A sum of squares for spinless fermions on two squares that share a corner

The c are fermion operators, and n = c†c. There are N particles. Enclose the lowest eigenvalue E₀ of
  (a) H = −n₁n₂ − n₁n₃ − n₂n₄ − n₃n₄ − n₄n₅ − n₄n₆ − n₅n₇ − n₆n₇ − (c†₁c₂ + c†₁c₃ + c†₂c₄ + c†₃c₄ + c†₄c₅ + c†₄c₆ + c†₅c₇ + c†₆c₇ + h.c.); N = 5
  (b) H = 2n₁n₂ + 2n₁n₃ + n₂n₄ + n₃n₄ + n₄n₅ + n₄n₆ + 2n₅n₇ + 2n₆n₇ − (3c†₁c₂ + 3c†₁c₃ + c†₂c₄ + c†₃c₄ + c†₄c₅ + c†₄c₆ + 3c†₅c₇ + 3c†₆c₇ + h.c.); N = 4

Bounds are rounded outwards (lower ones down, upper ones up). Unless stated otherwise, percentages come from the rounded numbers as printed.

(a) The aim is to write the energy as a constant plus squares A†A, whose means cannot be negative. H is unchanged by complex conjugation and the site permutations (1 7)(2 5 3 6) and (2 3). Average the ground state over the group that these generate, and write ≃ between operators that then have equal means. Then H ≃ −8c†₁c₂ − 8c†₂c₄ − 4n₁n₂ − 4n₂n₄. Take
  A₁ = 3c₁ − 3c₂ − 3c₃ + 2c₄
    A₁†A₁ = 9n₁ + 9n₂ + 9n₃ + 4n₄ − (9c†₁c₂ + 9c†₁c₃ − 6c†₁c₄ − 9c†₂c₃ + 6c†₂c₄ + 6c†₃c₄ + h.c.) ≃ 9n₁ + 18n₂ + 4n₄ − 36c†₁c₂ + 12c†₁c₄ + 18c†₂c₃ − 24c†₂c₄
  A₂ = 4c†₄ + 3c†₅ + 2c†₆ + c†₇ − n₅c†₇
    A₂†A₂ = 30 − 16n₄ − 10n₅ − 4n₆ − n₇ + n₅n₇ − (12c†₄c₅ + 8c†₄c₆ + 4c†₄c₇ + 6c†₅c₆ + 2c†₆c₇ − 4n₅c†₄c₇ − 2n₅c†₆c₇ + h.c.) ≃ 30 − n₁ − 14n₂ − 16n₄ − 4c†₁c₂ − 8c†₁c₄ − 12c†₂c₃ − 40c†₂c₄ + n₁n₂ + 4n₂c†₁c₃ + 8n₂c†₁c₄
  A₃ = n₅c†₇ + n₇c†₅
    A₃†A₃ = n₅ + n₇ − 2n₅n₇ − (c†₅c₇ + h.c.) ≃ n₁ + n₂ − 2c†₁c₂ − 2n₁n₂
  A₄ = 6 − c†₄c₆ − 5c†₅c₄ − 5c†₇c₆ − 6n₄n₆
    A₄†A₄ = 36 + 25n₄ + 26n₆ − 25n₄n₅ − 37n₄n₆ − 25n₆n₇ − (30c†₄c₅ + 6c†₄c₆ + 30c†₆c₇ + 5n₆c†₄c₇ − 25c†₄c†₇c₆c₅ + h.c.) ≃ 36 + 26n₂ + 25n₄ − 60c†₁c₂ − 72c†₂c₄ − 25n₁n₂ − 62n₂n₄ − 10n₂c†₁c₄
  (Σn − 5) ≃ −5 + 2n₁ + 4n₂ + n₄, whose mean is 0
Let W = 2A₁†A₁ + 3A₂†A₂ + 60A₃†A₃ + 3A₄†A₄ − 33(Σn − 5), and compare it with the energy term by term:
operator | coefficient in W | in 48H
c†₁c₂ | 2·(−36) + 3·(−4) + 60·(−2) + 3·(−60) = −384 | −384
c†₂c₄ | 2·(−24) + 3·(−40) + 3·(−72) = −384 | −384
n₁n₂ | 3 + 60·(−2) + 3·(−25) = −192 | −192
n₂n₄ | 3·(−62) = −186 | −192
n₁ | 2·9 + 3·(−1) + 60 − 33·2 = 9 | 0
c†₁c₄ | 2·12 + 3·(−8) = 0 | 0
n₂ | 2·18 + 3·(−14) + 60 + 3·26 − 33·4 = 0 | 0
c†₂c₃ | 2·18 + 3·(−12) = 0 | 0
n₄ | 2·4 + 3·(−16) + 3·25 − 33 = 2 | 0
n₂c†₁c₄ | 3·8 + 3·(−10) = −6 | 0
n₂c†₁c₃ | 3·4 = 12 | 0
1 | 3·30 + 3·36 − 33·(−5) = 363 | 0
So 48H ≃ W − 363 − 9n₁ − 2n₄ − 6n₂n₄ − 12n₂c†₁c₃ + 6n₂c†₁c₄. As ⟨W⟩ ≥ 0 and products of n's have means in [0, 1] and the other terms in [−½, ½], E₀ ≥ (−363 − 9 − 2 − 6 − 6 − 3)/48 = −389/48 ≥ −8.1042.

For an upper bound, take the product (unnormalized; a ket lists its sites' occupations, and its own creation operators stand in the order of those sites):
  2|1110⟩ + 3|1101⟩ − 3|1011⟩ − 3|0111⟩ on sites 1, 2, 3 and 4, with ⟨c†₁c₂⟩ = ⟨c†₁c₃⟩ = 9/31, ⟨c†₂c₄⟩ = ⟨c†₃c₄⟩ = 6/31, ⟨n₁n₂⟩ = ⟨n₁n₃⟩ = 13/31, ⟨n₂n₄⟩ = ⟨n₃n₄⟩ = 18/31, ⟨n₄⟩ = 27/31
  4|110⟩ + 3|101⟩ − 3|011⟩ on sites 5, 6 and 7, with ⟨c†₅c₇⟩ = ⟨c†₆c₇⟩ = 6/17, ⟨n₅⟩ = ⟨n₆⟩ = 25/34, ⟨n₅n₇⟩ = ⟨n₆n₇⟩ = 9/34
The blocks are created one after another. Between two of them, hopping has mean 0, and densities are independent. This gives −4·(9/31) − 4·(6/31) − 4·(6/17) = −1764/527 from the hopping and −2·(13/31) − 2·(18/31) − 2·(27/31)·(25/34) − 2·(9/34) = −2008/527 from the interaction. So ⟨H⟩ = −3772/527 ≤ −7.1574.

Hence −8.1042 ≤ E₀ ≤ −7.1574, a gap of 28% of the energy that the trial state gains by hopping (3.347). Numerically (uncertified) E₀ ≈ −7.5190, so the lower bound has 62% of the slack. Of the unrounded lower bound's slack in the ground state, in shares rounded to add up, the squares in turn hold 4%, 33%, 2%, 23%, and the leftover terms 38%.

(b) Average as before. Then H ≃ −24c†₁c₂ − 8c†₂c₄ + 8n₁n₂ + 4n₂n₄. Take
  A₁ = 7c₁ − 4c₂ − 4c₃ + 2c₄ − n₄c₂
    A₁†A₁ = 49n₁ + 16n₂ + 16n₃ + 4n₄ + 9n₂n₄ − (28c†₁c₂ + 28c†₁c₃ − 14c†₁c₄ − 16c†₂c₃ + 8c†₂c₄ + 8c†₃c₄ + 7n₄c†₁c₂ − 4n₄c†₂c₃ + h.c.) ≃ 49n₁ + 32n₂ + 4n₄ − 112c†₁c₂ + 28c†₁c₄ + 32c†₂c₃ − 32c†₂c₄ + 9n₂n₄ − 14n₄c†₁c₂ + 8n₄c†₂c₃
  A₂ = c†₂ − c†₃ − n₄c†₂ + n₄c†₃
    A₂†A₂ = 2 − n₂ − n₃ − 2n₄ + n₂n₄ + n₃n₄ + (c†₂c₃ − n₄c†₂c₃ + h.c.) ≃ 2 − 2n₂ − 2n₄ + 2c†₂c₃ + 2n₂n₄ − 2n₄c†₂c₃
  A₃ = 4c†₄ + 11c†₅ + 8c†₆ + 10c†₇ − 2n₄c†₅
    A₃†A₃ = 301 − 56n₄ − 121n₅ − 64n₆ − 100n₇ + 40n₄n₅ − (36c†₄c₅ + 32c†₄c₆ + 40c†₄c₇ + 88c†₅c₆ + 110c†₅c₇ + 80c†₆c₇ − 16n₄c†₅c₆ − 20n₄c†₅c₇ + h.c.) ≃ 301 − 100n₁ − 185n₂ − 56n₄ − 380c†₁c₂ − 80c†₁c₄ − 176c†₂c₃ − 136c†₂c₄ + 40n₂n₄ + 40n₄c†₁c₂ + 32n₄c†₂c₃
  A₄ = c†₃c₄ (a G condition, as squares of one-body operators are called)
    A₄†A₄ = n₄ − n₃n₄ ≃ n₄ − n₂n₄
  A₅ = c†₁c†₂ (a Q condition, as squares of pairs c†c† are called)
    A₅†A₅ = 1 − n₁ − n₂ + n₁n₂
  (Σn − 4) ≃ −4 + 2n₁ + 4n₂ + n₄, whose mean is 0
Let W = 3A₁†A₁ + 28A₂†A₂ + A₃†A₃ + 4A₄†A₄ + 239A₅†A₅ + 96(Σn − 4):
operator | in W | in 30H
c†₁c₂ | 3·(−112) − 380 = −716 | −720
c†₂c₄ | 3·(−32) − 136 = −232 | −240
n₁n₂ | 239 | 240
n₂n₄ | 3·9 + 28·2 + 40 + 4·(−1) = 119 | 120
n₁ | 3·49 − 100 + 239·(−1) + 96·2 = 0 | 0
c†₁c₄ | 3·28 − 80 = 4 | 0
n₄c†₁c₂ | 3·(−14) + 40 = −2 | 0
n₂ | 3·32 + 28·(−2) − 185 + 239·(−1) + 96·4 = 0 | 0
c†₂c₃ | 3·32 + 28·2 − 176 = −24 | 0
n₄c†₂c₃ | 3·8 + 28·(−2) + 32 = 0 | 0
n₄ | 3·4 + 28·(−2) − 56 + 4 + 96 = 0 | 0
1 | 28·2 + 301 + 239 + 96·(−4) = 212 | 0
So 30H ≃ W − 212 − 4c†₁c₂ − 4c†₁c₄ + 24c†₂c₃ − 8c†₂c₄ + n₁n₂ + n₂n₄ + 2n₄c†₁c₂. Thus E₀ ≥ (−212 − 2 − 2 − 12 − 4 − 1)/30 = −233/30 ≥ −7.7667.

For an upper bound, take the product:
  4|110⟩ − 4|101⟩ − 7|011⟩ on sites 1, 2 and 3, with ⟨c†₁c₂⟩ = ⟨c†₁c₃⟩ = 28/81, ⟨n₁n₂⟩ = ⟨n₁n₃⟩ = 16/81, ⟨n₂⟩ = ⟨n₃⟩ = 65/81
  |1100⟩ − |1010⟩ − 6|0110⟩ − 3|0101⟩ + 3|0011⟩ on sites 4, 5, 6 and 7, with ⟨c†₄c₅⟩ = ⟨c†₄c₆⟩ = 3/28, ⟨c†₅c₇⟩ = ⟨c†₆c₇⟩ = 9/28, ⟨n₄⟩ = 1/28, ⟨n₄n₅⟩ = ⟨n₄n₆⟩ = 1/56, ⟨n₅n₇⟩ = ⟨n₆n₇⟩ = 9/56
This gives −12·(28/81) − 4·(3/28) − 12·(9/28) = −1594/189 from the hopping and 4·(16/81) + 2·(65/81)·(1/28) + 2·(1/56) + 4·(9/56) = 3461/2268 from the interaction. So ⟨H⟩ ≤ −6.9078.

Hence −7.7667 ≤ E₀ ≤ −6.9078, a gap of 10% of the energy that the trial state gains by hopping (8.434). Numerically E₀ ≈ −7.1143, so the lower bound has 76% of the slack. The squares hold 1%, 0%, 8%, under 1%, 19%, and the leftover terms 72%.